Inner projections for two particles in a three-dimensional trap, with Lorentzian repulsion

Two particles in ℝ³ have H = ½(p₁² + p₂² + r₁² + r₂²) + V in oscillator units, with V = 50/(4 + r²) at distance r. E is the lowest level with relative angular momentum 3 (as for polarized fermions) and an unexcited centre of mass.

Bounds are rounded outwards (lower ones down, upper ones up). Gaps come from the printed numbers.

Write the state as f(r) times the free r³ exp(−r²/4). On f, H = 6 + K + V, and means ⟨…⟩ have the weight r⁸ exp(−r²/2). Here Krᵏ = k rᵏ − k(k + 7) rᵏ⁻², so Kr² = −18 + 2r² and Kr³ = −30r + 3r³. Its levels are 0, 2, 4, 6, … ⟨Krᵏ⟩ = 0 and ⟨r⟩ = μ = (128/35)√(2/π) ≈ 2.917978 give ⟨r²⟩ = 9, ⟨r³⟩ = 10μ, ⟨r⁴⟩ = 99, ⟨r⁵⟩ = 120μ, ⟨r⁶⟩ = 1287, ⟨r⁷⟩ = 1680μ and ⟨r⁸⟩ = 19305.

Schwarz's inequality gives V ≥ |g⟩⟨g|/⟨g²/V⟩ for any g. Choosing g = (K − ε)f makes this weaker repulsion solvable: it lifts as many of K's levels above ε as the quadratic form G = ⟨fg⟩ + ⟨g²/V⟩ has negative directions. Try f = 1, with Kf = 0 and 1/V = (4 + r²)/50:
⟨(4 + r²)f²⟩ = ⟨4 + r²⟩ = 4 + 9 = 13.
So G = (13/50)ε² − ε, negative from 0 to 3.846. K's next level is 2, so this proves only E − 6 ≥ 2.

At ε = 3.537, two levels must be lifted:
f = 1 − 0.058r² − 0.0076r³
g = −2.493 + 0.228r + 0.089146r² + 0.0040812r³
⟨fg⟩ ≈ −0.4814
⟨g²/V⟩ ≈ 0.2469;
f = 1 − 0.077r² + 0.19r³
g = −2.151 − 5.7r + 0.118349r² − 0.10203r³
⟨fg⟩ ≈ ⟨−2.151 − 5.7r + 0.283976r² − 0.07182r³ − 1.092113r⁴ + 0.03034262r⁵ − 0.0193857r⁶⟩ ≈ −140.7673
⟨g²/V⟩ ≈ ⟨0.3701441 + 1.961712r + 2.651005r² + 0.4176084r³ + 0.7337891r⁴ − 0.02013693r⁵ + 0.02437578r⁶ − 0.0004830059r⁷ + 0.0002082024r⁸⟩ ≈ 140.7564.
G ≈ [[−0.2345, −0.00404], [−0.00404, −0.0109]] is negative definite, so E − 6 ≥ 3.537. Bazley's projection on 1, 2, 4 and 8 of K's eigenfunctions gives 2.000, 3.5329, 3.5374558 and 3.537460755.

Building f from the first n of 1, r², r³, …, with Rayleigh–Ritz in the same, encloses E − 6. Gaps are relative to V's shift of this level, about 3.54.
n | lower | upper | gap | time
2 | 3.532 | 3.565 | 0.93% | 10 ms
3 | 3.53722 | 3.53776 | 0.015% | 40 ms
4 | 3.5374583 | 3.5374625 | 0.00012% | 10 ms
6 | 3.5374607584 | 3.5374607637 | 1.5×10⁻⁷% | 20 ms
So 9.5374607584 ≤ E ≤ 9.5374607637.